Building Bazley's bound for ¹A₁, ³T₂ and ¹T₂ in BeH₄⁶⁺ (centred tetrahedron, R = 0.8 bohr)

Two electrons move in the continuum around fixed nuclei: H(1), H(2), H(3) and H(4) form a regular tetrahedron, at a distance R from Be at its centre, where R = 0.8. In atomic units Ĥ = h₁ + h₂ + 1/r₁₂, with h = −∇²/2 − 4/r_Be − 1/r_H(1) − 1/r_H(2) − 1/r_H(3) − 1/r_H(4). Energies omit the nuclear repulsion, 4·4/0.8 + 6·1/1.3064 ≈ 24.593. The point group is Td, with Be at (0, 0, 0) and H(1) at (0.46, 0.46, 0.46) and the others placed by symmetry. In each of the sectors ¹A₁ (totally symmetric), ³T₂ (transforming like z) and ¹T₂, the levels are E₀ ≤ E₁ ≤ …, with each multiplet counted once. Which configurations carry the lower bound on E₀?

Bounds are rounded outwards (lower ones down, upper ones up). Gaps and percentages come from the printed numbers.

The states of h below −2.5 are counted by the eigenvalues above 1 of its Birman–Schwinger kernel. Expanding that in 1425 Sturmians, with a bound on the rest, shows that eigenvalue number 15 is at most 0.906, so there are only 14: 3×a₁ + 3×t₂ + e. Gaussian orbitals |i⟩ approximate those, and 3×t₂ + e + 2×a₁ more, marked °, allow for correlation. Bounds on their residuals prove h ≥ Σ eᵢ|i⟩⟨i| − 2.5(1 − P), where P projects on all 27. These are the main ones used below, with their radius about the centre of charge, their mean inverse distance from each kind of centre (which shows where they sit) and their e:

orbital | √⟨r²⟩ | ⟨1/r_Be⟩ | ⟨1/r_H(1)⟩ | e
1a₁ | 0.424 | 4.03 | 1.25 | −12.981
1t₂ | 0.945 | 1.35 | 1.13 | −6.093
2a₁ | 1.16 | 1.52 | 0.97 | −5.455
2t₂ | 1.47 | 0.83 | 0.82 | −3.480
3t₂ | 2.0 | 0.71 | 0.61 | −2.953
3a₁ | 2.3 | 0.73 | 0.55 | −2.756
4t₂° | 1.4 | 1.21 | 0.96 | −1.405
5t₂° | 1.8 | 1.07 | 0.98 | −1.135
4a₁° | 1.5 | 1.02 | 1.26 | −1.030
5a₁° | 0.95 | 4.52 | 1.13 | 0.344
6t₂° | 0.87 | 2.19 | 1.36 | 3.037

Without repulsion a configuration has its bare energy, the sum of its e. A state with an electron outside P is only known to lie above −12.981 − 2.5 = −15.481, a ceiling on every bound from these orbitals. Bazley's projection restores part of the repulsion: by Cauchy–Schwarz, 1/r₁₂ is at least the operator that is (Q r₁₂ Q)⁻¹ on a set Q of configurations and 0 elsewhere, so that replacement lowers every level. A bound is set either by an eigenvalue of the matrix inside Q or by something left outside. Q starts from the lowest configuration. Each later step adds the lowest one outside if that holds the bound down, and otherwise the one that gains most at that step. The first few give a certificate: with their bare energies D on a diagonal and a rounded matrix M ≥ Q r₁₂ Q, completing squares in D + M⁻¹ − x leaves as many negative ones as there are eigenvalues below x. That is done with the exact M⁻¹ and shown rounded, without terms under 0.0005, and rounding M and x can leave it a little below the table's row for the same configurations. The conclusions use each table's last row, and not these short certificates.

¹A₁ has 5·6/2 (a₁⊗a₁) + 6·7/2 (t₂⊗t₂) + 2·3/2 (e⊗e) = 39 configurations. From above, 64 correlated Gaussians give −23.5758, which leaves 2.3862 to recover from bare (1a₁)².

added to Q | its bare energy | bound set by | E₀ ≥ | recovered
(1a₁)² | −12.981 − 12.981 = −25.962 | Q's matrix | −24.101 | 78.0%
1a₁ 2a₁ | −12.981 − 5.455 = −18.436 | Q's matrix | −24.005 | 82.0%
1a₁ 5a₁° | −12.981 + 0.344 = −12.637 | Q's matrix | −23.952 | 84.2%
1a₁ 3a₁ | −12.981 − 2.756 = −15.737 | Q's matrix | −23.900 | 86.4%
1a₁ 4a₁° | −12.981 − 1.030 = −14.011 | Q's matrix | −23.888 | 86.9%
1t₂ 6t₂° | −6.093 + 3.037 = −3.056 | Q's matrix | −23.874 | 87.5%
(1t₂)² | −6.093 − 6.093 = −12.186 | Q's matrix | −23.865 | 87.9%
all 39 |  | Q's matrix | −23.744 | 93.0%

For the first three, with x = −23.955:

rows of M | rows of M⁻¹, to four decimals | diagonal of D + M⁻¹ − x
0.538  −0.186  −0.083 | 2.0373  0.3846  0.2957 | 0.0303
−0.186  1.129  −0.187 | 0.3846  0.9933  0.2671 | 6.5123
−0.083  −0.187  0.815 | 0.2957  0.2671  1.3184 | 12.6364

The quadratic form is about 12.636(v₃ + 0.023v₁ + 0.021v₂)² + 6.507(v₂ + 0.058v₁)² + 0.0014v₁². Outside Q nothing is below 1a₁ 3a₁ at −15.737, so E₀ ≥ −23.955, against the table's −23.952.

³T₂ has 5·6 (a₁⊗t₂) + 6·5/2 (t₂⊗t₂) + 6·2 (t₂⊗e) = 57 configurations. From above, 128 correlated Gaussians give −17.9514, which leaves 1.1226 to recover from bare 1a₁ 1t₂.

added to Q | its bare energy | bound set by | E₀ ≥ | recovered
1a₁ 1t₂ | −12.981 − 6.093 = −19.074 | Q's matrix | −18.086 | 88.0%
1a₁ 3t₂ | −12.981 − 2.953 = −15.934 | Q's matrix | −18.062 | 90.1%
1a₁ 5t₂° | −12.981 − 1.135 = −14.116 | Q's matrix | −18.042 | 91.9%
1t₂ 2a₁ | −6.093 − 5.455 = −11.548 | Q's matrix | −18.025 | 93.4%
1a₁ 6t₂° | −12.981 + 3.037 = −9.944 | Q's matrix | −18.018 | 94.1%
2a₁ 3t₂ | −5.455 − 2.953 = −8.408 | Q's matrix | −18.015 | 94.3%
2a₁ 5t₂° | −5.455 − 1.135 = −6.590 | Q's matrix | −18.011 | 94.7%
all 57 |  | Q's matrix | −17.967 | 98.6%

For the first three, with x = −18.044:

rows of M | rows of M⁻¹, to four decimals | diagonal of D + M⁻¹ − x
1.014  −0.244  −0.128 | 1.0450  0.1693  0.1428 | 0.0150
−0.244  1.949  −0.525 | 0.1693  0.5917  0.2132 | 2.7017
−0.128  −0.525  1.559 | 0.1428  0.2132  0.7249 | 4.6529

The quadratic form is about 4.653(v₃ + 0.031v₁ + 0.046v₂)² + 2.692(v₂ + 0.060v₁)² + 0.0007v₁². Outside Q nothing is below 1a₁ 2t₂ at −16.461, so E₀ ≥ −18.044, against the table's −18.042.

¹T₂ has 5·6 (a₁⊗t₂) + 6·7/2 (t₂⊗t₂) + 6·2 (t₂⊗e) = 63 configurations. From above, 128 correlated Gaussians give −17.7452, which leaves 1.3288 to recover from bare 1a₁ 1t₂.

added to Q | its bare energy | bound set by | E₀ ≥ | recovered
1a₁ 1t₂ | −12.981 − 6.093 = −19.074 | Q's matrix | −17.969 | 83.2%
1a₁ 3t₂ | −12.981 − 2.953 = −15.934 | Q's matrix | −17.926 | 86.4%
1a₁ 5t₂° | −12.981 − 1.135 = −14.116 | Q's matrix | −17.883 | 89.6%
1a₁ 6t₂° | −12.981 + 3.037 = −9.944 | Q's matrix | −17.849 | 92.2%
1t₂ 2t₂ | −6.093 − 3.480 = −9.573 | Q's matrix | −17.842 | 92.7%
1t₂ 4t₂° | −6.093 − 1.405 = −7.498 | Q's matrix | −17.834 | 93.3%
1a₁ 4t₂° | −12.981 − 1.405 = −14.386 | Q's matrix | −17.829 | 93.7%
all 63 |  | Q's matrix | −17.794 | 96.3%

For the first three, with x = −17.884:

rows of M | rows of M⁻¹, to four decimals | diagonal of D + M⁻¹ − x
0.905  −0.286  −0.169 | 1.2228  0.2428  0.2200 | 0.0328
−0.286  1.932  −0.543 | 0.2428  0.6228  0.2464 | 2.5728
−0.169  −0.543  1.539 | 0.2200  0.2464  0.7609 | 4.5289

The quadratic form is about 4.529(v₃ + 0.049v₁ + 0.054v₂)² + 2.559(v₂ + 0.090v₁)² + 0.0013v₁². Outside Q nothing is below 1a₁ 2t₂ at −16.461, so E₀ ≥ −17.884, against the table's −17.883.

Taking out of the full Q every configuration with an orbital of one symmetry lowers the bounds by:

orbitals | ¹A₁ | ³T₂ | ¹T₂
a₁ | 2.218 (to bare (1a₁)²) | 1.107 (to bare 1a₁ 1t₂) | 1.280 (to bare 1a₁ 1t₂)
t₂ | 0.104 | 1.107 (to bare 1a₁ 1t₂) | 1.280 (to bare 1a₁ 1t₂)
e | 0.002 | 0.009 | 0.017

The full bounds took 15 s. In the vector that attains each (uncertified), the slack comes from the projected repulsion and from replacing h by e. Those two parts reach from the unrounded bound up to that vector's own true energy, and so need not add up to the gap to the Gaussians' upper bound. That gap is also given relative to the ionization energy (the ion's ground energy, from a separate trial function, less this level's upper bound: −12.980 + 23.575 = 10.595 for ¹A₁, −12.980 + 17.951 = 4.971 for ³T₂, −12.980 + 17.745 = 4.765 for ¹T₂).

sector | leading weights | true − projected repulsion | ⟨h₁ + h₂⟩ − bare | gap
¹A₁ | (1a₁)² 0.991, 1a₁ 2a₁ 0.0063, 1a₁ 5a₁° 0.00095 | 2.3085 − 2.1348 = 0.1737 | 0.0093 | 0.1682 (1.6%)
³T₂ | 1a₁ 1t₂ 0.992, 1a₁ 3t₂ 0.0054, 1a₁ 5t₂° 0.0011 | 1.0881 − 1.0745 = 0.0136 | 0.0044 | 0.0156 (0.31%)
¹T₂ | 1a₁ 1t₂ 0.982, 1a₁ 3t₂ 0.012, 1a₁ 5t₂° 0.0030 | 1.2602 − 1.2119 = 0.0483 | 0.0081 | 0.0488 (1.0%)